The saturation field of a spin-½ Heisenberg branched chain with four sites and three pendant spins per cell

Each cell n ∈ ℤ has spins aₙ, bₙ, cₙ and dₙ of length ½ (ħ = 1), and

H = H₀ − h Sᶻ_total, with H₀ = Σₙ [aₙ·bₙ + bₙ·cₙ + bₙ·dₙ + bₙ·bₙ₊₁].

Bracket h_sat, the least h at which the polarized state is a ground state.

Upper bounds are rounded up.

The polarized state has ⟨H₀⟩ = 1 per cell. A magnon (one spin lowered by a step) of momentum k costs an eigenvalue of h + T, where the Hermitian matrix T has

T_aa = −0.5, T_bb = −2.5 + cos k, T_cc = −0.5, T_dd = −0.5, T_ab = 0.5, T_ac = 0, T_ad = 0, T_bc = 0.5, T_bd = 0.5, T_cd = 0.

With u = cos k, det(h + T) = (h − 0.5)²(h² + uh − 3h − 0.5u + 0.5). This is h(h − 2)(h − 0.5)² at k = 0 and (h − 0.5)²(h² − 4h + 1) at k = π. Over all k, the largest root in h occurs at k = π. Below it a magnon lowers the energy, so h_sat ≥ h₁ = 2 + √3 ≈ 3.73205.

For each spin let ν = ½ − Sᶻ and β = S⁺. Then, summing the quadratic form over sites, H = const + β†(h + T)β + V, with

V = Σₙ [ν(aₙ)ν(bₙ) + ν(bₙ)ν(cₙ) + ν(bₙ)ν(dₙ) + ν(bₙ)ν(bₙ₊₁)].

Every part is nonnegative at h₁, so h_sat = h₁ exactly.

For comparison, H is the sum of the translates of

K = a₂·b₂ + b₁·c₁ + b₁·d₁ + b₁·b₂ − h[aᶻ₂ + (1/2) (bᶻ₁ + bᶻ₂) + cᶻ₁ + dᶻ₁],

whose polarized state lies below all its states with 1, 2, 3 and 4 magnons beyond h ≈ 3.8753, 2.143, 1.153 and 0.611 respectively (no larger number needs more than the highest of these), so h_sat ≤ 3.876. Adding to K the best terms that cancel between translates gives 3.73206.

With coupling g on bₙ·bₙ₊₁, the cluster a₁…c₂ confirms each h₁ as h_sat to 0.00001:

g | h₁ | reached at
−1 | 2 | k = 0
0.25 | (5 + √21)/4 ≈ 2.3956 | k = π
0.5 | (3 + √7)/2 ≈ 2.8229 | k = π
1.5 | (5 + √19)/2 ≈ 4.6794 | k = π
2 | 3 + √7 ≈ 5.6458 | k = π
3 | 4 + √13 ≈ 7.6056 | k = π